Frustrating spins 1/2 and 1 on an 8-site fragment of the face-centred cubic lattice

Sites 1, 3, 4, 8 have spin s = 1/2; sites 2, 5, 6, 7 have spin s = 1. H = Σ J Sᵢ·Sⱼ over 12 bonds:
J = 2 on 1–5, 2–5, 3–5, 4–7, 6–7, 7–8
J = −1 on 1–4
J = x on 1–2, 2–3, 4–6, 5–7, 6–8
As x rises from 0, bound the first point x* at which the ground state's total spin changes.

Bounds are rounded outwards (lower ones down, upper ones up), and the intercepts and slopes of the states' lines are rounded up. Percentages come from the printed bounds.

Write H = A + xB. For x ≤ 0, Lieb–Mattis applies to the sublattices {1,2,3,4,6,8} and {5,7}, of spins 4×1/2 + 2×1 = 4 and 2×1 = 2, so S = 2. Let E be the lowest energy with S = 2, and F that of the other 6 sectors. Certified diagonalization (<0.1 s) gives, at x = 0:
S | multiplets | energy ≥ | slope ⟨B⟩ ≤
0 | 30 | −11.778 | 1.499
1 | 72 | −11.933 | 1.773
2 | 76 | −12.157 | 2.306
3 | 52 | −8.218 | 2.746
4 | 24 | −4.187 | 2.164
5 | 7 | 1.749 | 3.001
The one sector left out has energy ≥ 7.749.

Split B into solvable pieces, with S(…) summing spins:
  S₂·S(1,3) ≥ −1×(1 + 1) = −2; likewise S₆·S(4,8)
  S₅·S₇ ≥ −1×(1 + 1) = −2
So B ≥ −2×2 − 2 = −6. By Weyl, F ≥ −11.933 − 6x while E's state at x = 0 gives E ≤ −12.156 + 2.306x, so x* ≥ 0.223/8.306 ≥ 0.0268.

E and F are concave, so they lie above their chords and below their states' lines ⟨A⟩ + x⟨B⟩. The spin holds while one of E's lines is under F's chords, and has changed once one of F's lines is under E's chords. A coarse scan first finds the spin changed at x = 0.5, so start there.
x = 0.5: E ≥ −11.064 with line −12.091 + 2.056x, and F ≥ −11.11 (S = 1) with line −11.864 + 1.51x.
  −12.091 + 2.056x minus F's chord is −0.158 at 0 and 0.047 at 0.5, so x* ≥ 0.5×0.158/0.205 ≥ 0.385.
  −11.864 + 1.51x minus E's chord is 0.293 at 0 and −0.045 at 0.5, so x* ≤ 0.5×0.293/0.338 ≤ 0.434.
x = 0.4: E ≥ −11.273 with line −12.116 + 2.112x, and F ≥ −11.264 (S = 1) with line −11.89 + 1.568x.
  [0, 0.4] is safe: at worst, at 0.4, −11.271 < −11.264.
  −12.116 + 2.112x minus F's chord is −0.0072 at 0.4 and 0.05 at 0.5, so x* ≥ 0.4 + 0.1×0.0072/0.0572 ≥ 0.4125.
  −11.89 + 1.568x minus E's chord is 0.0102 at 0.4 and −0.042 at 0.5, so x* ≤ 0.4 + 0.1×0.0102/0.0522 ≤ 0.4196.
x = 0.425: E ≥ −11.2194 with line −12.1109 + 2.0978x, and F ≥ −11.2248 (S = 1) with line −11.885 + 1.5539x.
  −12.1109 + 2.0978x minus F's chord is −0.00778 at 0.4 and 0.005465 at 0.425, so x* ≥ 0.4 + 0.025×0.00778/0.013245 ≥ 0.4146.
  −11.885 + 1.5539x minus E's chord is 0.00956 at 0.4 and −0.0051925 at 0.425, so x* ≤ 0.4 + 0.025×0.00956/0.0147525 ≤ 0.4163.
x = 0.415: E ≥ −11.2405 with line −12.1132 + 2.1033x, and F ≥ −11.2403 (S = 1) with line −11.8874 + 1.5596x.
  [0.4, 0.415] is safe: at worst, at 0.415, −11.24033 < −11.24030.
  −12.1132 + 2.1033x minus F's chord is −0.0000305 at 0.415 and 0.0055025 at 0.425, so x* ≥ 0.415 + 0.01×0.0000305/0.005533 ≥ 0.4150.
  −11.8874 + 1.5596x minus E's chord is 0.000334 at 0.415 and −0.00517 at 0.425, so x* ≤ 0.415 + 0.01×0.000334/0.005504 ≤ 0.4157.

So 0.4150 ≤ x* ≤ 0.4157. The width is 0.17% of the lower end, and Weyl's bound reached 6.5% of that end. To first order in x, S = 1 would cross at (−11.933 + 12.157)/(2.306 − 1.773) ≈ 0.420. Classical spins start to cant near 0.162. Further diagonalization finds a ground state with S = 1 at x = 0.417 and 0.5; S = 0 at x = 1, 1.5, 2, 3, 5 and 10.